Degenerate orbitals and ferromagnetism on a graph of eight sites and 15 bonds

N electrons have the one-particle Hamiltonian T for each spin, and a repulsion U > 0 on every site. Find the lowest eigenvalue E₀ and all ground states for
  (a) T = (c₁†c₂ + c₁†c₃ + c₁†c₄ + c₂†c₃ + c₂†c₅ + c₃†c₆ + c₃†c₇ + c₄†c₅ + c₄†c₆ − c₄†c₈ + c₅†c₆ − c₅†c₈ + c₆†c₇ − c₆†c₈ + c₇†c₈ + h.c.); N = 3
  (b) T = (c₁†c₂ + c₁†c₃ + c₁†c₄ + c₂†c₃ + c₂†c₅ + c₃†c₆ + c₃†c₇ + c₄†c₅ + c₄†c₆ + c₄†c₈ + c₅†c₆ + c₅†c₈ + c₆†c₇ + c₆†c₈ + c₇†c₈ + h.c.); N = 2
  (c) T = (4c₁†c₂ + 2c₁†c₃ + c₁†c₄ + 2c₂†c₃ + c₂†c₅ + 2c₃†c₆ + 2c₃†c₇ + c₄†c₅ + 2c₄†c₆ + 2c₄†c₈ + 2c₅†c₆ + 2c₅†c₈ + 4c₆†c₇ + 4c₆†c₈ + 2c₇†c₈ + h.c.) − 3c₃†c₃ − 3c₄†c₄ − 3c₅†c₅ + 3c₆†c₆ + 3c₈†c₈; N = 2
  (d) T = (2c₁†c₂ + 2c₁†c₃ + c₁†c₄ + 4c₂†c₃ + c₂†c₅ + 2c₃†c₆ + c₃†c₇ + c₄†c₅ + c₄†c₆ + c₄†c₈ + c₅†c₆ + c₅†c₈ + 2c₆†c₇ + c₆†c₈ + 2c₇†c₈ + h.c.) + 3c₂†c₂ + 3c₃†c₃ + 3c₆†c₆ + 3c₇†c₇; N = 2

(a) With b = c₁ + c₂ + c₃, c₁ + c₄, c₂ + c₅, c₃ + c₆ + c₇, c₄ + c₅ + c₆ − c₈, c₇ + c₈, Σ b†b has T's hoppings and the diagonal (2, 2, 2, 2, 2, 2, 2, 2). So T = Σ b†b − 2Σ c†c, and as the squares and the repulsion are nonnegative, E₀ ≥ −2N = −6. Equality requires that no site is doubly occupied, and that all electrons are in orbitals that every b annihilates. These are spanned by
  φ₁ = (1, −1, 0, −1, 1, 0, 0, 0)
  φ₂ = (1, 0, −1, −1, 0, 1, 0, 0)
  φ₃ = (−1, 0, 1, 1, 0, 0, −1, 1)
Filling each with spin up reaches the bound. Sites 5, 6 and 8 belong to one orbital each, so in a ground state each orbital has just one electron. Where two orbitals overlap, avoiding double occupancy then makes their spins symmetric (Mielke and Tasaki). Some of the overlaps link φ₁ and φ₂ at site 1; φ₁ and φ₃ at site 1, so the ground states are one multiplet of spin 3/2, at E₀ = −6.

(b) With b = c₁ + c₂ + c₃, c₁ + c₄, c₂ + c₅, c₃ + c₆ + c₇, c₄ + c₅ + c₆ + c₈, c₇ + c₈, Σ b†b has T's hoppings and the diagonal (2, 2, 2, 2, 2, 2, 2, 2). So T = Σ b†b − 2Σ c†c, and E₀ ≥ −2N = −4. The null orbitals are
  φ₁ = (1, −1, 0, −1, 1, 0, 0, 0)
  φ₂ = (1, 0, −1, −1, 0, 1, 0, 0)
Sites 5 and 6 belong to one orbital each. Some of the overlaps link φ₁ and φ₂ at site 1, so the ground states are one multiplet of spin 1, at E₀ = −4.

(c) With b = 2c₁ + 2c₂ + c₃, c₁ + c₄, c₂ + c₅, c₃ + 2c₆ + 2c₇, c₄ + c₅ + 2c₆ + 2c₈, c₇ + 2c₈, Σ b†b has T's hoppings and the diagonal (5, 5, 2, 2, 2, 8, 5, 8). So T = Σ b†b − 5Σ c†c, and E₀ ≥ −5N = −10. The null orbitals are
  φ₁ = (1, −1, 0, −1, 1, 0, 0, 0)
  φ₂ = (−6, 0, 12, 6, 0, −4, −2, 1)
Sites 5 and 8 belong to one orbital each. Some of the overlaps link φ₁ and φ₂ at site 1, so the ground states are one multiplet of spin 1, at E₀ = −10.

(d) With b = c₁ + 2c₂ + 2c₃, c₁ + c₄, c₂ + c₅, c₃ + 2c₆ + c₇, c₄ + c₅ + c₆ + c₈, 2c₇ + c₈, Σ b†b has T's hoppings and the diagonal (2, 5, 5, 2, 2, 5, 5, 2). So T = Σ b†b − 2Σ c†c, and E₀ ≥ −2N = −4. The null orbitals are
  φ₁ = (−2, 3, −2, 2, −3, 1, 0, 0)
  φ₂ = (6, −4, 1, −6, 4, 0, −1, 2)
Sites 6 and 8 belong to one orbital each. Some of the overlaps link φ₁ and φ₂ at site 1, so the ground states are one multiplet of spin 1, at E₀ = −4.